A one-dimensional mixture of four Bose gases and one Fermi gas with contact repulsion

Spinless particles fill an infinite line, with ħ = 1, total density 1 and pair potentials λc δ(x − x′). We bound the ground-state energy per particle, E, at λ = 0.02, 0.2, 0.5 and 2.

Species | Density | Mass | c with A | c with B | c with C | c with D | c with E
A (boson) | 0.2 | 1 | 4 | 1 | 3 | 2 | 1
B (boson) | 0.1 | 1.25 | 1 | 2 | 2 | 4 | 1
C (boson) | 0.1 | 1.25 | 3 | 2 | 4 | 3 | 5
D (boson) | 0.4 | 1 | 2 | 4 | 3 | 6 | 2
E (fermion) | 0.2 | 1 | 1 | 1 | 5 | 2 | –

Bounds on E and e(γ) are rounded outwards (lower ones down, upper ones up). Gaps come from the printed numbers.

A Lieb–Liniger gas of density n, inverse mass μ and coupling g has the energy density μn³e(γ)/2, with γ = g/(μn). Here e rises from γ at weak coupling to π²/3, and is enclosed from its integral equation, at the unrounded γ. The lowest state of any symmetry is bosonic, so this is a lower bound for any set of species that share μ and g. Split H into such pieces, where the μ's of those that hold a species add to at most its 1/mass, and the g's of those that hold a pair to at most its λc. The pieces' energies add to a lower bound. Like fermions never meet, so their coupling counts as ∞.

λ | Piece | n | μ | g | γ | e(γ) ≥ | Energy
0.02 | ABCD | 0.8 | 0.33 | 0.02 | 0.0758 | 0.06728 | 0.00568
0.02 | ACDE | 0.9 | 0.061 | 0.02 | 0.364 | 0.2795 | 0.00621
0.02 | BCDE | 0.8 | 0.052 | 0.02 | 0.481 | 0.3541 | 0.00471
0.02 | AC | 0.3 | 0.355 | 0.02 | 0.188 | 0.1555 | 0.00075
0.02 | A | 0.2 | 0.254 | 0.02 | 0.394 | 0.2988 | 0.00030
0.02 | D | 0.4 | 0.557 | 0.06 | 0.269 | 0.2146 | 0.00383
0.02 | E | 0.2 | 0.887 | ∞ | ∞ | 3.289 | 0.01167
So E ≥ 0.0331. Unused coupling: BD 0.04, CE 0.06.
0.2 | ABCD | 0.8 | 0.24 | 0.2 | 1.04 | 0.6593 | 0.0405
0.2 | ACDE | 0.9 | 0.23 | 0.2 | 0.966 | 0.6224 | 0.0522
0.2 | BCDE | 0.8 | 0.2 | 0.2 | 1.25 | 0.7557 | 0.0387
0.2 | AC | 0.3 | 0.11 | 0.15 | 4.55 | 1.689 | 0.0025
0.2 | CE | 0.3 | 0.015 | 0.048 | 10.7 | 2.355 | 0.0005
0.2 | A | 0.2 | 0.42 | 0.25 | 2.98 | 1.345 | 0.0023
0.2 | C | 0.1 | 0.005 | 0.002 | 4.00 | 1.584 | 4×10⁻⁶
0.2 | D | 0.4 | 0.33 | 0.6 | 4.55 | 1.689 | 0.0178
0.2 | E | 0.2 | 0.555 | ∞ | ∞ | 3.289 | 0.0073
So E ≥ 0.161. Unused coupling: AC 0.05, BD 0.4, CE 0.552.
0.5 | ABCD | 0.8 | 0.26 | 0.5 | 2.40 | 1.182 | 0.0787
0.5 | ACDE | 0.9 | 0.29 | 0.5 | 1.92 | 1.020 | 0.1078
0.5 | BCDE | 0.8 | 0.25 | 0.5 | 2.50 | 1.211 | 0.0775
0.5 | A | 0.2 | 0.45 | 1 | 11.1 | 2.383 | 0.0043
0.5 | D | 0.4 | 0.2 | 1.5 | 18.8 | 2.692 | 0.0172
0.5 | E | 0.2 | 0.46 | ∞ | ∞ | 3.289 | 0.0061
So E ≥ 0.291. Unused coupling: AC 0.5, BD 1, CC 0.5, CE 1.5.
2 | ABCDE | 1 | 0.43 | 1.6 | 3.72 | 1.525 | 0.3279
2 | ABCD | 0.8 | 0.061 | 0.389 | 7.97 | 2.143 | 0.0335
2 | ACDE | 0.9 | 0.082 | 0.389 | 5.27 | 1.812 | 0.0542
2 | BCDE | 0.8 | 0.061 | 0.389 | 7.97 | 2.143 | 0.0335
2 | ACD | 0.7 | 0.023 | 0.25 | 15.5 | 2.591 | 0.0102
2 | CDE | 0.7 | 0.143 | 1.61 | 16.1 | 2.611 | 0.0640
2 | AD | 0.6 | 0.176 | 1.36 | 12.9 | 2.479 | 0.0471
2 | BD | 0.5 | 0.024 | 1.2 | 100 | 3.162 | 0.0047
2 | A | 0.2 | 0.228 | 4.012 | 88.0 | 3.145 | 0.0029
2 | B | 0.1 | 0.224 | 0.422 | 18.8 | 2.694 | 0.0003
2 | E | 0.2 | 0.284 | ∞ | ∞ | 3.289 | 0.0037
So E ≥ 0.582. Unused coupling: AB 0.011, AC 3.372, AD 0.012, AE 0.011, BC 1.622, BD 4.422, BE 0.011, CC 3.373, CD 1.373, CE 6.012, DD 4.813, DE 0.012.

From above, a group of species shares one Lieb–Liniger wavefunction, with μ averaged over its particles and g over its pairs. Groups that overlap are independent, and add the mean field λc n n′ for each two of their species. Separate domains divide the line; n is then the density inside one, and its energy is weighted by its share.

λ | Group | Domain (share) | n | μ | g | γ | e(γ) ≤ | Energy
0.02 | AC | 1 (1) | 0.3 | 14/15 | 16/225 | 0.254 | 0.2039 | 0.00257
0.02 | BD | 1 (1) | 0.5 | 0.96 | 0.104 | 0.217 | 0.1770 | 0.01062
0.02 | E | 1 (1) | 0.2 | 1 | ∞ | ∞ | 3.290 | 0.01316
Mean field adds 0.01280, so E ≤ 0.0392.
0.2 | A | 1 (0.82) | 10/41 | 1 | 0.8 | 3.28 | 1.424 | 0.0085
0.2 | D | 1 (0.82) | 20/41 | 1 | 1.2 | 2.46 | 1.200 | 0.0571
0.2 | E | 1 (0.82) | 10/41 | 1 | ∞ | ∞ | 3.290 | 0.0196
0.2 | BC | 2 (0.18) | 10/9 | 0.8 | 0.5 | 0.563 | 0.4038 | 0.0399
Mean field adds 0.0878, so E ≤ 0.213.
0.5 | A | 1 (0.81) | 20/81 | 1 | 2 | 8.10 | 2.156 | 0.0131
0.5 | D | 1 (0.81) | 40/81 | 1 | 3 | 6.08 | 1.929 | 0.0941
0.5 | E | 1 (0.81) | 20/81 | 1 | ∞ | ∞ | 3.290 | 0.0201
0.5 | BC | 2 (0.19) | 20/19 | 0.8 | 1.25 | 1.48 | 0.8560 | 0.0759
Mean field adds 0.2222, so E ≤ 0.426.
2 | AB | 1 (0.44) | 15/22 | 14/15 | 44/9 | 7.68 | 2.116 | 0.1377
2 | E | 1 (0.44) | 5/11 | 1 | ∞ | ∞ | 3.290 | 0.0680
2 | CD | 2 (0.56) | 25/28 | 0.96 | 9.92 | 11.6 | 2.411 | 0.4613
Mean field adds 0.2727, so E ≤ 0.940.

Method | λ = 0.02 | λ = 0.2 | λ = 0.5 | λ = 2
E ≥, pieces of one species (0.05 s per λ) | 0.0223 | 0.064 | 0.091 | 0.120
E ≥, pieces of up to two species (0.2 s) | 0.0288 | 0.123 | 0.204 | 0.318
E ≥, pieces of up to three species (0.4 s) | 0.0322 | 0.151 | 0.262 | 0.476
E ≥, pieces of up to four species (0.4 s) | 0.0331 | 0.161 | 0.291 | 0.580
E ≥, pieces of up to five species (0.5 s) | 0.0331 | 0.161 | 0.291 | 0.582
E ≤, all independent | 0.0396 | 0.237 | 0.522 | 1.841
E ≤, one group | 1.5792 | 1.580 | 1.580 | 1.580
E ≤, all apart | 0.1028 | 0.411 | 0.680 | 1.159
E ≤, best grouping | 0.0392 | 0.213 | 0.426 | 0.940
best gap/upper bound | 16% | 24% | 32% | 38%